Bounds on the lowest ²Σ⁺ and ⁴Σ⁺ levels of LiHe₂H⁵⁺ (line with spacings R, 2R and R, R = 1.25 bohr)

Three electrons move in the continuum around fixed nuclei: Li, He(1), H and He(2) lie on a line in that order, with spacings R, 2R and R, where R = 1.25. In atomic units Ĥ = h₁ + h₂ + h₃ + 1/r₁₂ + 1/r₁₃ + 1/r₂₃, with h = −∇²/2 − 3/r_Li − 2/r_He(1) − 1/r_H − 2/r_He(2). Energies omit the nuclear repulsion, 2/1.25 + 6/1.25 + 2/2.5 + 3/3.75 + 4/3.75 + 6/5 ≈ 10.267. The point group is C∞v, of whose rotations about the z axis only multiples of 45° are used to sort the states. In each of the sectors ²Σ⁺ (totally symmetric) and ⁴Σ⁺, the levels are E₀ ≤ E₁ ≤ …, with each multiplet counted once. Enclose E₀.

Bounds are rounded outwards (lower ones and ρ down, upper ones up). Percentage gaps come from the printed numbers.

The simplest bound unites the centres. With the hydrogen-like g_A = −∇²/2 − 8/r_A, h = (3/8)g_Li + (1/4)g_He(1) + (1/8)g_H + (1/4)g_He(2), so dropping the repulsion and filling each g's shells gives at least −72 for doublets (1s² 2s) and −48 for quartets (1s 2s 2p). The states of h below −1.74 are counted by the eigenvalues above 1 of its Birman–Schwinger kernel. Expanding that in 1540 Sturmians, with a bound on the rest, shows that eigenvalue number 19 is at most 0.983, so there are only 18: 8×σ + 4×π + δ. Gaussian orbitals |i⟩ approximate those, and 5×σ + 2×π more allow for correlation. Bounds on their residuals prove h ≥ Σ eᵢ|i⟩⟨i| − 1.74(1 − P), where P projects on all 27. These are the main ones used below, with their radius about the centre of charge, their mean inverse distance from each kind of centre (which shows where they sit) and their e:

orbital | √⟨r²⟩ | ⟨1/r_Li⟩ | ⟨1/r_He(1)⟩ | ⟨1/r_H⟩ | ⟨1/r_He(2)⟩ | e
1σ | 1.99 | 2.84 | 0.95 | 0.28 | 0.21 | −6.871
2σ | 1.28 | 1.09 | 2.08 | 0.39 | 0.26 | −4.928
3σ | 2.80 | 0.22 | 0.30 | 1.02 | 1.83 | −4.047
1π | 2.02 | 0.84 | 0.79 | 0.31 | 0.23 | −3.158
4σ | 2.0 | 0.38 | 0.57 | 0.92 | 0.75 | −3.048
5σ | 2.7 | 0.77 | 0.55 | 0.34 | 0.26 | −2.658
6σ | 2.3 | 0.72 | 0.76 | 0.49 | 0.38 | −2.330
1δ | 2.6 | 0.46 | 0.49 | 0.31 | 0.23 | −1.987

Without repulsion a configuration has its bare energy, the sum of its e. Bazley's projection restores part of the repulsion: by Cauchy–Schwarz, 1/r₁₂ is at least the operator that is (Q r₁₂ Q)⁻¹ on a set Q of orbital pairs and 0 elsewhere. One use of it is to split Ĥ into pairs, as half the sum of hᵢ + hⱼ + 2/rᵢⱼ. Each term is then above −10.481 (³Σ⁺) as a triplet and −11.073 (¹Σ⁺) as a singlet. That gives (3/4)(−10.481 − 11.073) ≥ −16.166 for doublets, which have on average 3/2 pairs of each kind, and (3/2)(−10.481) ≥ −15.722 for quartets, whose three pairs are all triplets. With the three projected repulsions kept together, a state with an electron outside P is only known to lie above the other two electrons' bound plus that electron's −1.74. That is a ceiling on the bounds, at −12.288 − 1.74 = −14.028 for doublets and −11.048 − 1.74 = −12.788 for quartets. With all pairs in Q, the sectors with the lowest bounds are:

sector | lowest configuration | bare | configurations | E₀ ≥
²Σ⁺ | (1σ)² 2σ | −6.871 − 6.871 − 4.928 = −18.670 | 1245 | −15.885
²Π | (1σ)² 1π | −6.871 − 6.871 − 3.158 = −16.900 | 1398 | −14.179
²Δ | (1σ)² 1δ | −6.871 − 6.871 − 1.987 = −15.729 | 710 | ceiling
⁴Σ⁺ | 1σ 2σ 3σ | −6.871 − 4.928 − 4.047 = −15.846 | 496 | −14.589
⁴Π | 1σ 2σ 1π | −6.871 − 4.928 − 3.158 = −14.957 | 642 | −12.946
⁴Δ | 1σ 2σ 1δ | −6.871 − 4.928 − 1.987 = −13.786 | 309 | ceiling
⁴Σ⁻ | 1σ (1π)² | −6.871 − 3.158 − 3.158 = −13.187 | 301 | ceiling

The next bare energies in ²Σ⁺ are (1σ)² 3σ at −17.789, (1σ)² 4σ at −16.790 and 1σ (2σ)² at −16.727. The next bare energies in ⁴Σ⁺ are 1σ 2σ 4σ at −14.847, 1σ 2σ 5σ at −14.457 and 1σ 2σ 6σ at −14.129. With Q limited to pairs of the lowest orbitals (28 s in all), the ceiling and the first two levels' bounds are:

orbitals | ²Σ⁺ ceiling | E₀ ≥ | E₁ ≥ | ⁴Σ⁺ ceiling | E₀ ≥ | E₁ ≥
2 | −14.171 | −16.479 | −15.844 | −12.847 | −15.155 | −14.156
3 | −14.171 | −16.036 | −15.840 | −12.847 | −14.664 | −14.156
5 | −14.165 | −16.031 | −15.834 | −12.847 | −14.664 | −14.156
7 | −14.141 | −16.004 | −15.795 | −12.834 | −14.643 | −13.425
11 | −14.130 | −15.990 | −15.756 | −12.821 | −14.625 | −13.392
18 | −14.127 | −15.987 | −15.748 | −12.819 | −14.622 | −13.388
22 | −14.072 | −15.932 | −15.677 | −12.805 | −14.608 | −13.370
27 | −14.028 | −15.885 | −15.579 | −12.788 | −14.589 | −13.345

For a normalized ψ of K symmetrized correlated Gaussians, λ = ⟨Ĥ⟩ is an upper bound and r = (Ĥ − λ)ψ is the residual. If λ < ρ ≤ E₁, then (Ĥ − E₀)(Ĥ − ρ) ≥ 0, which gives Temple's E₀ ≥ λ − ‖r‖²/(ρ − λ). Even with half its kinetic energy, h is certified to stay above −14.1. So with T the electrons' kinetic energy and any s > 0, Ĥ + c ≥ (T + s)/2 for c = 42.3 + s/2. Dividing the product by Ĥ + c discounts the residual's short wavelengths, and gives the weighted bound E₀ ≥ λ − μ(ρ + c)/(ρ − λ) for a certified μ ≥ 2⟨r|(T + s)⁻¹|r⟩. Both norms are rounded up far enough to cover the rounding of λ.

²Σ⁺ has ρ = −15.579, s = 10 and c = 47.3:

K | λ | ‖r‖² | μ | Temple's bound | weighted bound | seconds
4 | −15.412 | 30.7 | 0.359 | no bound | no bound | 0.2
8 | −15.604 | 26.9 | 0.222 | −1091.7 | −297.287 | 0.4
16 | −15.701 | 19.2 | 0.0924 | −173.1 | −39.726 | 0.8
32 | −15.743 | 11.8 | 0.0315 | −87.7 | −21.836 | 2.3
64 | −15.756 | 6.47 | 0.00911 | −52.4 | −17.389 | 7.9
128 | −15.760 | 3.82 | 0.00228 | −36.9 | −16.160 | 29
256 | −15.7611 | 1.71 | 0.000466 | −25.16 | −15.8423 | 110

In the last row ρ − λ = 0.1821, so the weighted bound subtracts 0.000466·31.721/0.1821 ≤ 0.0812.

⁴Σ⁺ has ρ = −13.345, s = 10 and c = 47.3:

K | λ | ‖r‖² | μ | Temple's bound | weighted bound | seconds
4 | −14.248 | 33.9 | 0.465 | −51.8 | −31.734 | 0.1
8 | −14.420 | 23.7 | 0.174 | −36.5 | −19.916 | 0.3
16 | −14.514 | 17.2 | 0.0815 | −29.3 | −16.882 | 0.9
32 | −14.549 | 11.0 | 0.0279 | −23.69 | −15.336 | 2.2
64 | −14.561 | 5.90 | 0.00744 | −19.42 | −14.769 | 7.7
128 | −14.5651 | 3.04 | 0.00163 | −17.06 | −14.6105 | 28
256 | −14.56576 | 1.48 | 0.000339 | −15.78 | −14.57519 | 110

In the last row ρ − λ = 1.22076, so the weighted bound subtracts 0.000339·33.955/1.22076 ≤ 0.00943.

Here are the lower bounds together. In brackets is each one's gap to the best upper bound, relative to the ionization energy (the ion's ground energy, from a separate trial function, less this level's upper bound: −12.170 + 15.761 = 3.591 for ²Σ⁺) and the mean electron repulsion (1.248 for ⁴Σ⁺).

method | ²Σ⁺ | ⁴Σ⁺
united centres | −72 (1566%) | −48 (2679%)
bare | −18.670 (81%) | −15.846 (103%)
pairs | −16.166 (11%) | −15.722 (93%)
Bazley, 27 orbitals | −15.885 (3.5%) | −14.589 (1.9%)
Temple | −25.16 (262%) | −15.78 (97%)
weighted | −15.8423 (2.3%) | −14.57519 (0.76%)
E₀ ∈ | [−15.8423, −15.7611] | [−14.57519, −14.56576]

⁴Σ⁺ − ²Σ⁺ is in [1.18591, 1.27654], and the first row whose bound on ⁴Σ⁺ proves that order is "pairs". Adding at least 10.266 for the centres puts ²Σ⁺ above −5.577, at least 3.645 above separated ground-state Li⁺ + He⁺ + He²⁺ + H⁺ (at most −(3 − 5/16)² − 2 ≤ −9.222, by a screened 1s² trial function). Adding at least 10.266 for the centres puts ⁴Σ⁺ above −4.310, at least 4.190 above separated ground-state Li²⁺ + He⁺ + He⁺ + H⁺ (−9/2 − 2 − 2 = −8.5). The lowest doublet is ²Σ⁺, as the same methods give ²Π ≥ −14.179 and at least −14.028 in every other sector. The lowest quartet is ⁴Σ⁺, as the same methods give ⁴Π ≥ −12.946 and at least −12.788 in every other sector. The last trial functions have these means, which are not bounds (Σ runs over the electrons or their pairs, and equivalent centres are averaged):

state | kinetic energy | r₁₂ | Σ1/rᵢⱼ | Σ1/r_Li | Σ1/r_He(1) | Σ1/r_H | Σ1/r_He(2)
²Σ⁺ | 8.766 | 3.37 | 1.844 | 5.110 | 2.442 | 1.557 | 2.301
⁴Σ⁺ | 9.338 | 3.32 | 1.248 | 4.080 | 3.267 | 1.638 | 2.371